Certified bond orders and charges of 4-pyrone in the extended Hubbard model

The molecule is C₅H₄O₂, with the SMILES O=C1C=COC=C1. Its seven heavy atoms, numbered in that order, have one π orbital each, and the seven bonds are 1–2–…–7 and 2–7. The Hamiltonian is H = −t Σ hᵢⱼ + Σ εᵢnᵢ + U Σ nᵢ↑nᵢ↓ + V Σ (nᵢ − zᵢ)(nⱼ − zⱼ), where hᵢⱼ = Σσ (c†ᵢσ cⱼσ + h.c.) hops along a bond. Here t = 1, U = 6 and V = 1 on the bonds, so energies are in units of t. The site energy εᵢ is −1 on oxygen 1, −5 on oxygen 5, and 0 elsewhere. The core charge zᵢ is 2 on atom 5, and 1 elsewhere.

Consider the lowest state of this finite lattice model with eight π electrons and total spin S = Sᶻ = 0, or the equal mixture if there are several. We bound its expectation values of 11 local operators X, such as h₃₄, n₅, n₂↑n₂↓ and S₃·S₄. A bond's order is ⟨hᵢⱼ⟩/2.

Bounds are rounded outwards (lower ones down, upper ones up, after a tiny safety margin that can shift even round values). Ratios and percentages come from the printed numbers.

The Hückel levels are −5.386, −2.084, −1, −0.901, 0.468, 1 and 1.903, so eight free electrons close a shell below a gap of 1.369. Atom by atom, the frontier orbitals are (0.72, −0.07, −0.39, −0.28, 0.14, −0.28, −0.39) at −0.901 and (0.35, −0.51, −0.05, 0.54, −0.20, 0.54, −0.05) at 0.468. A Lanczos vector of spin 0 over 1225 determinants shows that the lowest singlet has ⟨H⟩ ≤ −8.0793, against −7.3718 for the best determinant found, a correlation energy of 0.7075. So that singlet's ⟨X⟩ lies between the least and greatest values over all moments that obey its ceiling on ⟨H⟩, make ⟨A†B⟩ a positive semidefinite matrix, and have ⟨A†Z⟩ = 0 for Z = Σnᵢ − 8 and the total Sᶻ and S⁺. They are also invariant under spin rotations and the symmetry (3↔7, 4↔6). A and B run over 1, cᵢσ, nᵢ, nᵢ↑nᵢ↓, cᵢ↑cᵢ↓ and the spins Sᵢ and the families below, together with adjoints, spin-rotated images and i ↔ j.

level | added | moments | ⟨H⟩ ≥ | room under the ceiling | room/correlation energy | seconds for all X
1 | nᵢ↓cᵢ↑ on the 7 atoms | 136 | −9.1668 | 1.0875 | 154% | 1
2 | c†c and cc on all 21 pairs (the D, Q and G conditions); Sᶻᵢcⱼ↑ + S⁻ᵢcⱼ↓ on the 7 bonds | 548 | −8.1882 | 0.1089 | 15% | 12
3 | nᵢcⱼ↑ on the 7 bonds; c†ⱼ↓cᵢ↑cᵢ↓ on the 7 bonds; Sᶻᵢcₖ↑ + S⁻ᵢcₖ↓ on the 8 pairs i, k two bonds apart | 1130 | −8.1196 | 0.0403 | 5.7% | 40
4 | stationarity conditions, ⟨[H, A†B]⟩ = 0, true of any eigenstate, for A and B of the form cᵢ↑ or nᵢ↓cᵢ↑ | 1149 | −8.1160 | 0.0367 | 5.2% | 39

Each end of each interval on ⟨X⟩ has its own verified certificate.

X | free electrons | level 1 | level 2 | level 3 | level 4 | symmetry-averaged trial state
h₁₂ | 1.199 | [−0.42, 1.92] | [0.63, 1.47] | [0.820, 1.354] | [0.921, 1.220] | 1.127
h₂₃ | 0.994 | [−0.04, 1.39] | [0.36, 0.92] | [0.425, 0.783] | [0.474, 0.718] | 0.572
h₃₄ | 1.651 | [0.13, 1.82] | [0.86, 1.42] | [0.982, 1.334] | [1.076, 1.230] | 1.173
h₄₅ | 0.516 | [−0.14, 1.28] | [0.27, 0.70] | [0.342, 0.595] | [0.419, 0.516] | 0.448
h₃₄ − h₄₅ | 1.135 | [−0.86, 1.62] | [0.30, 1.02] | [0.475, 0.909] | [0.603, 0.777] | 0.725
n₂ | 0.770 | [0.52, 1.52] | [0.85, 1.12] | [0.903, 1.053] | [0.961, 1.002] | 0.974
n₅ | 1.909 | [1.21, 2.01] | [1.72, 1.97] | [1.806, 1.939] | [1.853, 1.906] | 1.894
n₂↑n₂↓ | 0.148 | [−0.01, 0.56] | [0.028, 0.178] | [0.045, 0.135] | [0.072, 0.106] | 0.082
n₅↑n₅↓ | 0.911 | [0.22, 1.01] | [0.72, 0.97] | [0.807, 0.939] | [0.854, 0.906] | 0.895
S₃·S₄ | −0.256 | [−0.73, 0.73] | [−0.63, −0.40] | [−0.607, −0.478] | [−0.593, −0.494] | −0.564
S₄·S₅ | −0.025 | [−0.58, 0.58] | [−0.084, 0.017] | [−0.043, 0.007] | [−0.035, 0.004] | −0.008

Level 2 proves that bond 3–4 has a higher order than 4–5 and that the interaction lowers ⟨S₃·S₄⟩. Level 3 proves that the interaction lowers ⟨n₂↑n₂↓⟩. No level proves that atom 2 has a positive π charge, as in the trial state. Subtracting level 4's intervals of h₃₄ and h₄₅ would give [0.560, 0.811], 1.44 times as wide as bounding the difference itself. Stationarity narrows the intervals by 22% for S₄·S₅ up to 73% for n₂.

A worse trial state raises the ceiling. At level 3 the interval for h₄₅ then grows like this:

ceiling raised by | room | interval | width/√room
0 | 0.0403 | [0.342, 0.595] | 1.3
0.04 | 0.0803 | [0.288, 0.645] | 1.3
0.1 | 0.1403 | [0.228, 0.701] | 1.3
0.6 | 0.6403 | [−0.067, 0.960] | 1.3

From the first row to the third, the width goes as the room to the power 0.50, near the ½ expected if the least energy at fixed ⟨X⟩ is quadratic in ⟨X⟩.